Exactly solvable pieces for the spin-1 Heisenberg model on the trillium lattice

Spins 1 sit on the infinite trillium lattice (a chiral cubic net with three triangles at each site). Its 3D cell has four sites (A1 to A4), and A2(0,0,−1) is A2 shifted by (0,0,−1) cells. Each cell's twelve bonds are equivalent, with J = 1: A1–A2, A1–A2(0,0,−1), A1–A3, A1–A3(0,1,0), A1–A4, A1–A4(1,0,0), A2–A3, A2–A3(1,0,0), A2–A4(1,0,1), A2–A4(1,−1,1), A3–A4(0,−1,0), A3–A4(0,−1,1).
H = Σ J Sᵢ·Sⱼ counts each bond once, with ħ = 1. Bound the ground-state energy per site, e.

Decimal bounds are rounded outwards (lower ones down, upper ones up). Gaps and percentages come from the printed numbers.

Let c be the mean of ⟨S·S⟩ over the bonds. There are 3 bonds per site, so e = 3c. An operator inequality on a small piece, averaged over its symmetry copies, constrains c in any state. Minimizing e under such constraints gives a lower bound. A piece's sites are numbered as listed, and a sum of spins shares its letter with its quantum number.

Single bonds allow −2 ≤ c ≤ 1, so e ≥ −6, with the optimum c = −2.

Stars.
(a) On the six-arm star {A1, A2, A3, A4, A2(0,0,−1), A3(0,1,0), A4(1,0,0)}, K = S₂+…+S₇ and T = S₁+K give S₁·K = (1/2)T(T+1) − (1/2)K(K+1) − 1, with minimum −7 at (K, T) = (6, 5) (next −6 at (5, 4), then −5 at (4, 3)). Its six bonds give 6c ≥ −7, which the last optimum's −12 violates.
By (a), e = (1/2)(6c) ≥ −7/2, now at c = −7/6.

Simplices.
(b) On the triangle {A1, A2, A3}, T = S₁+S₂+S₃ gives S₁·S₂ + S₁·S₃ + S₂·S₃ = (1/2)T(T+1) − 3, with minimum −3 at T = 0 (next −2 at 1, then 0 at 2). Its three bonds give 3c ≥ −3, which the last optimum's −7/2 violates.
By (b), e = (3c) ≥ −3, now at c = −1.

Pieces with weighted inner bonds.
(c) On the three-triangle windmill {A1, A2, A3, A4, A3(0,1,0), A2(0,0,−1), A4(1,0,0)}, K = S₂+S₃, L = S₄+S₅, M = S₆+S₇, N = K+L+M and T = S₁+N give 2S₁·N + S₆·S₇ + S₄·S₅ + S₂·S₃ = T(T+1) − N(N+1) + (1/2)M(M+1) + (1/2)L(L+1) + (1/2)K(K+1) − 8, with minimum −11 at (K, L, M, N, T) = (1, 1, 1, 3, 2), (1, 1, 2, 4, 3), (1, 2, 2, 5, 4) and (2, 2, 2, 6, 5) (next −10), up to swapping like groups of sites. Its nine bonds, counted with their weights, give 15c ≥ −11, which the last optimum's −15 violates.
By (c), e = (1/5)(15c) ≥ −11/5, now at c = −11/15.

Trial states give upper bounds.
Point the spins in a plane, with A1 at 0°, A2 at 120°, A3 at 240°, A4 at 120°, and turn them by 0°, 0° and 240° per cell along the three axes. Then c = cos 120°, so e ≤ −3/2 = −1.5.
Put A3 and A4 down and A1 and A2 up in every cell. Then 8 of 12 bonds are antiparallel, so c = −1/3 and e ≤ −1.
On each antiparallel bond, with i up and j down, now apply exp(−2iθ SˣᵢSʸⱼ), and write s = sin θ, u = cos θ. These gates commute, and a partner of spin S shortens a site's mean spin by u^(2S). Summing 2S over a site's partners gives m = 8. With g = uᵐ⁻¹, a gated bond's ⟨S·S⟩ is multiplied by gᵢgⱼ + s(gᵢ + gⱼ), and any other's by u^(2S) for each partner that its ends don't share:
  c = (1/3)u¹² − (2/3)u¹⁴ − (4/3)su⁷
At s = 0.2, c ≈ −0.4712 and e ≤ −1.4136.

Each row keeps the pieces above it, except in the last column. Gaps run from the exact fractions above to the −3/2 of the coplanar state, relative to its magnitude.
pieces added | inequalities kept for these pieces (the strongest for each left side) | e ≥ | gap | e ≥ from these and single bonds
single bonds | 2 | −6.0000 | 300% | −6.0000
stars | 1 | −3.5000 | 133% | −3.5000
simplices | 1 | −3.0000 | 100% | −3.0000
pieces with weighted inner bonds | 2 | −2.2000 | 47% | −2.2000
Of the inequalities kept in all rows together, one isn't printed above, as no bound in the table needs it.

So −2.2000 ≤ e ≤ −1.5000.